Where Temple's bound loses for ¹Σg⁺, ³Σu⁺ and ¹Σu⁺ in He₃⁴⁺ (line, R = 2 bohr)

Two electrons move in the continuum around fixed nuclei: He(1), He(2) and He(3) lie on a line in that order, with spacing R, where R = 2. In atomic units Ĥ = h₁ + h₂ + 1/r₁₂, with h = −∇²/2 − 2/r_He(1) − 2/r_He(2) − 2/r_He(3). Energies omit the nuclear repulsion, 2·4/2 + 4/4 = 5. The point group is D∞h, of whose rotations about the z axis only multiples of 45° are used to sort the states. In each of the sectors ¹Σg⁺ (totally symmetric), ³Σu⁺ (transforming like z) and ¹Σu⁺, the levels are E₀ ≤ E₁ ≤ …, with each multiplet counted once. How is a trial function's residual spread over kinetic energy, and what does weighting it gain?

Bounds are rounded outwards (lower ones and ρ down, upper ones up), and gaps and percentages come from the printed numbers. Gaps, w and w·m are rounded up, and shares of ‖r‖² down.

Certified lower bounds on the levels of h include −4.063 (1σg), −3.536 (1σu), −3.349 (2σg) and −1.824 (2σu). Their sums bound the levels of Ĥ, as the repulsion is positive. Bazley's projection, 1/r₁₂ ≥ (Q r₁₂ Q)⁻¹ with Q spanned by the pairs of 23 orbitals, restores part of it:

sector | some low configurations without repulsion | Bazley's E₀ ≥ | Bazley's E₁ ≥
¹Σg⁺ | (1σg)² −8.126, 1σg 2σg −7.412, (1σu)² −7.072 | −7.338 | −6.761
³Σu⁺ | 1σg 1σu −7.599, 1σu 2σg −6.885, 1σg 2σu −5.887 | −7.161 | −6.557
¹Σu⁺ | 1σg 1σu −7.599, 1σu 2σg −6.885, 1σg 2σu −5.887 | −7.026 | −5.948

For a normalized ψ of K symmetrized correlated Gaussians, λ = ⟨Ĥ⟩ is an upper bound and r = (Ĥ − λ)ψ is the residual. If λ < ρ ≤ E₁, then (Ĥ − E₀)(Ĥ − ρ) ≥ 0, which gives Temple's E₀ ≥ λ − ‖r‖²/(ρ − λ). Even with half its kinetic energy, h is certified to stay above −6.8. So with T the electrons' kinetic energy and any s > 0, Ĥ + c ≥ (T + s)/2 for c = 13.6 + s/2. Dividing the product by Ĥ + c discounts the residual's short wavelengths, and gives the weighted bound E₀ ≥ λ − μ(ρ + c)/(ρ − λ) for a certified μ ≥ 2⟨r|(T + s)⁻¹|r⟩. Both norms are rounded up far enough to cover the rounding of λ.

Both norms come from m(t) = ⟨r|exp(−tT)|r⟩, in which kinetic energies above about 1/t are damped: ‖r‖² = m(0), and μ must be at least 2∫exp(−st)m(t)dt over t > 0. That integrand is convex, so trapezoids overestimate it, and any μ ≥ Σ w·m will do. The weight w is exp(−st) times the lengths of the intervals beside t, with 2/s for the unbounded one. Each sector's first table has m for several bases, and that sum for the largest, all rounded up. Its second compares some smaller bases' gaps with their error, estimated by the height δ of their λ above the best one.

¹Σg⁺ has ρ = −6.761, s = 2 and c = 14.6:

t | m, K = 16 | m, K = 64 | m, K = 256 | w | w·m
0 | 3.58 | 0.630 | 0.0956 | 1.00×10⁻⁶ | 9.56×10⁻⁸
1×10⁻⁶ | not computed | not computed | 0.0131 | 5.00×10⁻⁶ | 6.55×10⁻⁸
5×10⁻⁶ | not computed | not computed | 0.00336 | 1.90×10⁻⁵ | 6.39×10⁻⁸
2×10⁻⁵ | not computed | 0.178 | 0.00141 | 9.50×10⁻⁵ | 1.34×10⁻⁷
0.0001 | not computed | 0.0603 | 0.000472 | 0.000480 | 2.27×10⁻⁷
0.0005 | 1.32 | 0.0183 | 0.000151 | 0.00190 | 2.87×10⁻⁷
0.002 | 0.517 | 0.00617 | 5.27×10⁻⁵ | 0.00947 | 5.00×10⁻⁷
0.01 | 0.130 | 0.00157 | 1.37×10⁻⁵ | 0.0471 | 6.46×10⁻⁷
0.05 | 0.0266 | 0.000327 | 2.33×10⁻⁶ | 0.172 | 4.01×10⁻⁷
0.2 | 0.00472 | 5.44×10⁻⁵ | 2.75×10⁻⁷ | 0.637 | 1.76×10⁻⁷
1 | 0.000513 | 2.49×10⁻⁶ | 1.38×10⁻⁸ | 0.244 | 3.37×10⁻⁹

The sum is at most 2.60×10⁻⁶. With μ = 2.60×10⁻⁶ and λ = −7.3045932 the gap is 2.60×10⁻⁶·7.839/0.5435932 ≤ 0.0000375, against Temple's 0.0956/0.5435932 ≤ 0.176. So E₀ ∈ [−7.3046307, −7.3045932].

K | λ | δ | ‖r‖² | μ | Temple gap/δ | weighted gap/δ
4 | −7.159 | 0.146 | 7.09 | 0.227 | 122 | 31
8 | −7.259 | 0.0456 | 5.27 | 0.0927 | 232 | 32
16 | −7.294 | 0.0106 | 3.58 | 0.0231 | 634 | 32
32 | −7.3033 | 0.00129 | 1.63 | 0.00326 | 2330 | 37
64 | −7.30447 | 0.000123 | 0.630 | 0.000318 | 9425 | 37

³Σu⁺ has ρ = −6.557, s = 2 and c = 14.6:

t | m, K = 16 | m, K = 64 | m, K = 256 | w | w·m
0 | 2.96 | 0.502 | 0.0796 | 1.00×10⁻⁶ | 7.96×10⁻⁸
1×10⁻⁶ | not computed | not computed | 0.00543 | 5.00×10⁻⁶ | 2.72×10⁻⁸
5×10⁻⁶ | not computed | not computed | 0.00131 | 1.90×10⁻⁵ | 2.49×10⁻⁸
2×10⁻⁵ | not computed | 0.0822 | 0.000497 | 9.50×10⁻⁵ | 4.73×10⁻⁸
0.0001 | not computed | 0.0211 | 0.000171 | 0.000480 | 8.21×10⁻⁸
0.0005 | 0.774 | 0.00644 | 6.92×10⁻⁵ | 0.00190 | 1.32×10⁻⁷
0.002 | 0.261 | 0.00225 | 3.06×10⁻⁵ | 0.00947 | 2.90×10⁻⁷
0.01 | 0.0616 | 0.000592 | 9.30×10⁻⁶ | 0.0471 | 4.39×10⁻⁷
0.05 | 0.0142 | 0.000135 | 1.67×10⁻⁶ | 0.172 | 2.88×10⁻⁷
0.2 | 0.00273 | 1.76×10⁻⁵ | 2.06×10⁻⁷ | 0.637 | 1.32×10⁻⁷
1 | 0.000121 | 1.27×10⁻⁶ | 1.01×10⁻⁸ | 0.244 | 2.47×10⁻⁹

The sum is at most 1.55×10⁻⁶. With μ = 1.55×10⁻⁶ and λ = −7.1527869 the gap is 1.55×10⁻⁶·8.043/0.5957869 ≤ 0.0000210, against Temple's 0.0796/0.5957869 ≤ 0.134. So E₀ ∈ [−7.1528079, −7.1527869].

K | λ | δ | ‖r‖² | μ | Temple gap/δ | weighted gap/δ
2 | −6.770 | 0.383 | 8.20 | 0.312 | 101 | 31
4 | −7.020 | 0.133 | 8.47 | 0.263 | 138 | 34
8 | −7.123 | 0.0298 | 5.70 | 0.0648 | 338 | 31

¹Σu⁺ has ρ = −5.948, s = 2 and c = 14.6:

t | m, K = 16 | m, K = 64 | m, K = 256 | w | w·m
0 | 3.38 | 0.584 | 0.0929 | 1.00×10⁻⁶ | 9.29×10⁻⁸
1×10⁻⁶ | not computed | not computed | 0.00784 | 5.00×10⁻⁶ | 3.92×10⁻⁸
5×10⁻⁶ | not computed | not computed | 0.00209 | 1.90×10⁻⁵ | 3.98×10⁻⁸
2×10⁻⁵ | not computed | 0.112 | 0.000833 | 9.50×10⁻⁵ | 7.92×10⁻⁸
0.0001 | not computed | 0.0352 | 0.000240 | 0.000480 | 1.16×10⁻⁷
0.0005 | 0.887 | 0.0111 | 8.02×10⁻⁵ | 0.00190 | 1.53×10⁻⁷
0.002 | 0.274 | 0.00330 | 3.40×10⁻⁵ | 0.00947 | 3.22×10⁻⁷
0.01 | 0.0647 | 0.000841 | 9.85×10⁻⁶ | 0.0471 | 4.64×10⁻⁷
0.05 | 0.0129 | 0.000195 | 1.77×10⁻⁶ | 0.172 | 3.05×10⁻⁷
0.2 | 0.00200 | 2.60×10⁻⁵ | 1.97×10⁻⁷ | 0.637 | 1.26×10⁻⁷
1 | 8.80×10⁻⁵ | 1.21×10⁻⁶ | 7.99×10⁻⁹ | 0.244 | 1.95×10⁻⁹

The sum is at most 1.74×10⁻⁶. With μ = 1.74×10⁻⁶ and λ = −7.0054578 the gap is 1.74×10⁻⁶·8.652/1.0574578 ≤ 0.0000143, against Temple's 0.0929/1.0574578 ≤ 0.0879. So E₀ ∈ [−7.0054721, −7.0054578].

K | λ | δ | ‖r‖² | μ | Temple gap/δ | weighted gap/δ
1 | −6.401 | 0.604 | 9.41 | 0.907 | 34 | 29
2 | −6.642 | 0.363 | 9.36 | 0.570 | 37 | 20
4 | −6.911 | 0.0945 | 8.04 | 0.180 | 88 | 17
8 | −6.983 | 0.0225 | 5.35 | 0.0490 | 230 | 18

At most 2.72 m(t) of ‖r‖² can lie at kinetic energies T < 1/t, so the rest lies higher. That share is shown for the largest basis, using a lower bound on its ‖r‖². The table also gives the factors by which the error and the two norms fall as K grows, and the enclosure's width relative to the ionization energy (the ion's ground energy, from a separate trial function, less this level's upper bound: −4.062 + 7.304 = 3.242 for ¹Σg⁺, −4.062 + 7.152 = 3.090 for ³Σu⁺, −4.062 + 7.005 = 2.943 for ¹Σu⁺).

sector | share of ‖r‖² | K | δ falls by | μ by | ‖r‖² by | width | seconds for the largest basis
¹Σg⁺ | 1 − 2.72·0.00336/0.0954 ≥ 90% at T > 200000 | 16 → 64 | 86 | 73 | 5.7 | 0.0012% | 75
³Σu⁺ | 1 − 2.72·0.00543/0.0794 ≥ 81% at T > 1000000 | 2 → 8 | 13 | 4.8 | 1.4 | 0.00068% | 71
¹Σu⁺ | 1 − 2.72·0.00784/0.0927 ≥ 76% at T > 1000000 | 2 → 8 | 16 | 12 | 1.7 | 0.00049% | 76